Bottom of the lowest band, from local energies, in a body-centred orthorhombic lattice with space group Immm

A particle in the infinite continuum has H = −∇² + V, where

V = 1.5 C₁ + C₂
C₁ = cos x cos z
C₂ = cos y cos z

The coordinates are the phases bᵢ·r of the conventional cell's reciprocal basis, so ∇² = ∂x² + 1.5∂y² + 0.5∂z², with energies in units of ħ²b₁²/2m. Reciprocal vectors G = (h, j, l) have integer entries with h + j + l even, and |G|² = h² + 1.5j² + 0.5l². Bound the least energy E₀, which is measured from V's mean.

Bounds are rounded outwards (lower ones down, upper ones up). Percentages come from the printed numbers.

Term by term, V ≥ v = −(1.5×1 + 1×1) = −2.5. To improve on E₀ ≥ −2.5, write H = (∇ + ∇S)†·(∇ + ∇S) + ε, with S real and periodic. Here ε = V + ∇²S − |∇S|² is the local energy of exp(−S). The first term is nonnegative and annihilates exp(−S), so min ε ≤ E₀ ≤ max ε (Barta).

Build S from C₁ and C₂. Each symmetrized wave C below has −∇²C = tC, so its coefficient in ∇Cᵢ·∇Cⱼ is that in CᵢCⱼ times (tᵢ + tⱼ − t)/2.

wave | t | size at most
C₁ | 1.5 | 1
C₂ | 2 | 1
C₃ = cos 2z | 2 | 1
C₄ = cos x cos y | 2.5 | 1
C₅ = cos 2x | 4 | 1
C₆ = cos x cos y cos 2z | 4.5 | 1
C₇ = cos 2x cos 2z | 6 | 1
C₈ = cos 2y | 6 | 1
C₉ = cos 2y cos 2z | 8 | 1

C₁² = 1/4 + (1/4) C₃ + (1/4) C₅ + (1/4) C₇, so |∇C₁|² = 3/8 + (1/8) C₃ − (1/8) C₅ − (3/8) C₇
C₁C₂ = (1/2) C₄ + (1/2) C₆, so ∇C₁·∇C₂ = (1/4) C₄ − (1/4) C₆
C₂² = 1/4 + (1/4) C₃ + (1/4) C₈ + (1/4) C₉, so |∇C₂|² = 1/2 + (1/4) C₃ − (1/4) C₈ − (1/2) C₉

For S = s₁C₁ + s₂C₂, ε has mean −0.375 s₁² − 0.5 s₂², and its terms include C₁ times 1.5 − 1.5 s₁ and C₂ times 1 − 2 s₂.

The coefficients 1 and 0.5 would make ∇²S cancel V. Tuned for a term-by-term estimate, S = 0.5 C₁ + 0.5 C₂ gives
ε = −0.21875 + 0.75 C₁ − 0.09375 C₃ − 0.125 C₄ + 0.03125 C₅ + 0.125 C₆ + 0.09375 C₇ + 0.0625 C₈ + 0.125 C₉.
The waves add up to at most 1.4063 in size, so E₀ ≥ −1.626.

Tuned for the true minimum, S = 0.66 C₁ + 0.39 C₂ gives
ε = −0.2394 + 0.51 C₁ + 0.22 C₂ − 0.092475 C₃ − 0.1287 C₄ + 0.05445 C₅ + 0.1287 C₆ + 0.16335 C₇ + 0.038025 C₈ + 0.07605 C₉.
Subdivision proves −0.867 ≤ ε ≤ 0.74 everywhere.

Since min ε is concave in S, it can be maximized numerically, and then proved by subdivision. The listed waves join S in order of their terms' sizes in the last ε above. The shortfall is measured from the upper end of −0.50766 ≤ E₀ ≤ −0.50765, which Ritz's method and a Schur complement give in 784 fully symmetric functions (the ground state is positive, so it has that symmetry).

waves in S | rounded coefficients of C₁, C₂ | E₀ ≥ | relative shortfall | time
C₁ and C₂ | 0.66, 0.39 | −0.867 | 71% | 49 ms
+ C₄, C₇ | 0.83, 0.40 | −0.753 | 48% | 93 ms
+ C₃, C₆, C₉ | 0.82, 0.47 | −0.645 | 27% | 0.3 s
+ C₅, C₈ | 0.84, 0.48 | −0.607 | 20% | 0.7 s
+ 9 more from the previous row's ε | 0.92, 0.50 | −0.539 | 6.2% | 0.7 s
+ 18 more from the previous row's ε | 0.95, 0.51 | −0.5172 | 1.9% | 1.3 s

The dual of the first row minimizes the energy over densities subject only to the uncertainty relation ⟨−∇²⟩ ≥ (9/16) ⟨C₁⟩²/⟨3/8 + (1/8) C₃ − (1/8) C₅ − (3/8) C₇⟩ and those for other mixtures of C₁ and C₂. These means are uncertified:

mean of | relaxed density | ground state
C₁ | −0.58 | −0.46
C₂ | −0.47 | −0.31
−∇² | 0.47 | 0.49

Second-order perturbation theory gives −1.5²×(1/4)/1.5 − 1²×(1/4)/2 ≈ −0.5000, which is provably too high, by about 1.5% of |E₀|.